The best shape of cluster for the Hubbard model on the kagome lattice at n = 1

Spin-½ electrons move on an infinite two-dimensional lattice with sites A, B and C in each cell. Each cell's bonds, with the far end's cell offset in brackets, are A–B, A–C, B–C, B–A(1,0), C–A(0,1), B–C(1,−1). Each site has four bonds.

  H = −Σ_bonds t T_ij + Σ_sites U d_i,

with T_ij = Σ_σ (c†_iσ c_jσ + h.c.), n_i = n_i↑ + n_i↓ and d_i = n_i↑ n_i↓. Here t = 1 and U = 12. There is n = 1 electron per site, and e is the ground-state energy per site.

Which of these clusters of six sites gives the highest lower bound on e? Sites are named by position, so B10 is site B of cell (1,0).
  (a) A00 B00 A01 B01 A10 C10
  (b) A01 B01 B10 C10 A11 C11
  (c) A00 B00 C00 A01 B01 C10
  (d) A00 B00 C00 A01 B01 A10
  (e) B00 C00 A01 B01 A10 C10
  (f) A00 B00 C00 A01 B01 C01
  (g) A01 B01 C01 A02 C10 A11

Bounds are rounded outwards (lower ones down, upper ones up), and a tiny safety margin can shift even round values. Gaps come from the printed numbers.

Averaging a ground state over the lattice's symmetries keeps its energy and gives equivalent terms equal means. All sites are equivalent. So if a cluster operator h has the same total coefficient, for each type of term, as one cell of H − μ Σ n_i, then 3e − 3μ = ⟨h⟩, which is at least the lowest level λ of h over all sectors of particle number and Sᶻ. Each bound has its own best μ, and a cluster's means refer to a mixture of the lowest states of h with the right density. A cell has six bonds, so with the sites numbered as listed, equal weights are:
cluster | bonds | shape | weight of a bond | of a site
(a) | 12 25 34 46 56 | path | 6/5 | 1/2
(b) | 12 24 25 34 45 56 | triangle, three dangling sites | 1 | 1/2
(c) | 12 13 23 34 45 56 | triangle, three dangling sites | 1 | 1/2
(d) | 12 13 23 26 34 45 | triangle, three dangling sites | 1 | 1/2
(e) | 12 15 23 34 46 56 | 6-ring | 1 | 1/2
(f) | 12 13 23 34 45 46 56 | two triangles | 6/7 | 1/2
(g) | 12 13 23 25 26 34 56 | two triangles, one dangling site | 6/7 | 1/2

Upper bounds come from trial states. Uncorrelated sites, filled at random so as to minimize just the on-site terms, have energy 0. A Hartree–Fock state (local spins up to 0.48, hardly any net spin) gives e ≤ −0.2478. Separate strips holding 8/9 of the bonds, in matrix-product states of bond dimension 120, give e ≤ −0.2840. A gap is the distance from a lower bound to −0.2840, relative to the energy 0.2840 gained over the uncorrelated sites.

Each bound is at its best μ. N lists the particle numbers in one optimal mixture, with uncertified probabilities.
cluster | equal weights | optimized weights | gap | N | seconds
(a) | −1.0497 | −0.8836 | 211% | 6 | 0.3
(b) | −0.8120 | −0.5035 | 77% | 6 | 0.4
(c) | −0.7889 | −0.5495 | 93% | 5 (0.02), 6 (0.96), 7 (0.02) | 1
(d) | −0.7918 | −0.5197 | 83% | 5 (0.013), 6 (0.974), 7 (0.013) | 0.9
(e) | −0.8829 | −0.8829 | 211% | 6 | 0.1
(f) | −0.6161 | −0.5274 | 86% | 6 | 0.4
(g) | −0.6197 | −0.4308 | 52% | 5 (0.025), 6 (0.950), 7 (0.025) | 0.6

Cluster (g) is best after optimization, while with equal weights (f) is best. Reweighting helps (b) most, by 0.3085.

The weights of (a), at μ = 5.84, round to
  h = −(T_12 + T_34)/2 − 3(T_25 + T_46)/2 − 2 T_56 + 0.18(d_1 + d_3)/2 + 11.92(d_2 + d_4)/2 + 23.9(d_5 + d_6)/2 + 0.07(n_1 + n_3)/2 − 5.8(n_2 + n_4)/2 − 11.79(n_5 + n_6)/2.
With 0, 1, 2, … electrons the lowest levels are about 0.00, −8.31, −14.32, −17.49, −20.10, −20.127, −20.171, −19.97, −19.78, −17.01, −13.68, −7.51, 0.96. The proved minimum gives e ≥ [−20.1706 + 5.84 × 3]/3 ≥ −0.8836.

The weights of (b), at μ = 6.59, round to
  h = −1.24(T_12 + T_34 + T_56)/3 − 4.76(T_24 + T_25 + T_45)/3 + 0.77(d_1 + d_3 + d_6)/3 + 35.23(d_2 + d_4 + d_5)/3 − 0.53(n_1 + n_3 + n_6)/3 − 19.24(n_2 + n_4 + n_5)/3.
The levels are about 0.00, −9.60, −17.29, −20.56, −20.84, −21.07, −21.280, −21.23, −21.14, −20.86, −17.42, −10.48, −3.54. The proved minimum gives e ≥ [−21.2805 + 6.59 × 3]/3 = −0.5035.

For (g), at μ = 6.37, h is the sum over rows of the coefficient times the average of the operators.
operators | equal share | mean at equal shares (uncertified) | optimized coefficient, rounded
T_ij, total −6:
  T_12 | 1/7 | 1.00 | −1.22
  T_13 | 1/7 | 0.27 | −0.59
  T_23 | 1/7 | 0.30 | −1.39
  T_25, T_26 | 2/7 | 0.29 | −2.24
  T_34 | 1/7 | 1.00 | −0.2
  T_56 | 1/7 | 1.00 | −0.36
d_i, total 36:
  d_1 | 1/6 | 0.04 | 3.1
  d_2 | 1/6 | 0.06 | 22.35
  d_3 | 1/6 | 0.06 | 5.77
  d_4 | 1/6 | 0.04 | −0.03
  d_5, d_6 | 1/3 | 0.04 | 4.81
n_i, total −19.11:
  n_1 | 1/6 | 1.00 | −1.82
  n_2 | 1/6 | 1.00 | −11.43
  n_3 | 1/6 | 1.02 | −3.12
  n_4 | 1/6 | 1.01 | 0.02
  n_5, n_6 | 1/3 | 0.98 | −2.76
The levels are about 0.00, −12.06, −16.14, −18.11, −19.74, −20.400, −20.404, −20.402, −19.77, −18.45, −16.79, −13.72, −2.22. The proved minimum gives e ≥ [−20.4041 + 6.37 × 3]/3 ≥ −0.4314. A separate certificate, not shown, has less rounded coefficients, and its own minimum over all particle numbers gives −0.4308. Equal weights let ⟨T_56⟩ exceed ⟨T_13⟩ by 0.73, and the optimum brings both to about 0.45.

The gap 0.1468 of (g) splits among the terms of H by the difference of their uncertified means:
term | coefficient per site | mean in the bound | in the best trial state | part of the gap
T_ij | −2 | 0.45307 | 0.27917 | 0.348
d_i | 12 | 0.03962 | 0.02286 | −0.201

Two shapes can share H, each adding its own λ. Pairing (g) with (a), (b), (c), (d), (e) or (f) gains nothing at this precision.

Result: −0.4308 ≤ e ≤ −0.2840, a gap of 52%. The lower bound comes from the separate certificate for cluster (g). The best mean-field energy found, −0.2478, is too high by 0.0362 to 0.1830.

With U set to zero, the optimized bounds become (a) −2.6667, (b) −2.0001, (c) −2.0001, (d) −2.0001, (e) −2.6667, (f) −1.9562 and (g) −2.0001, so now (f) is best.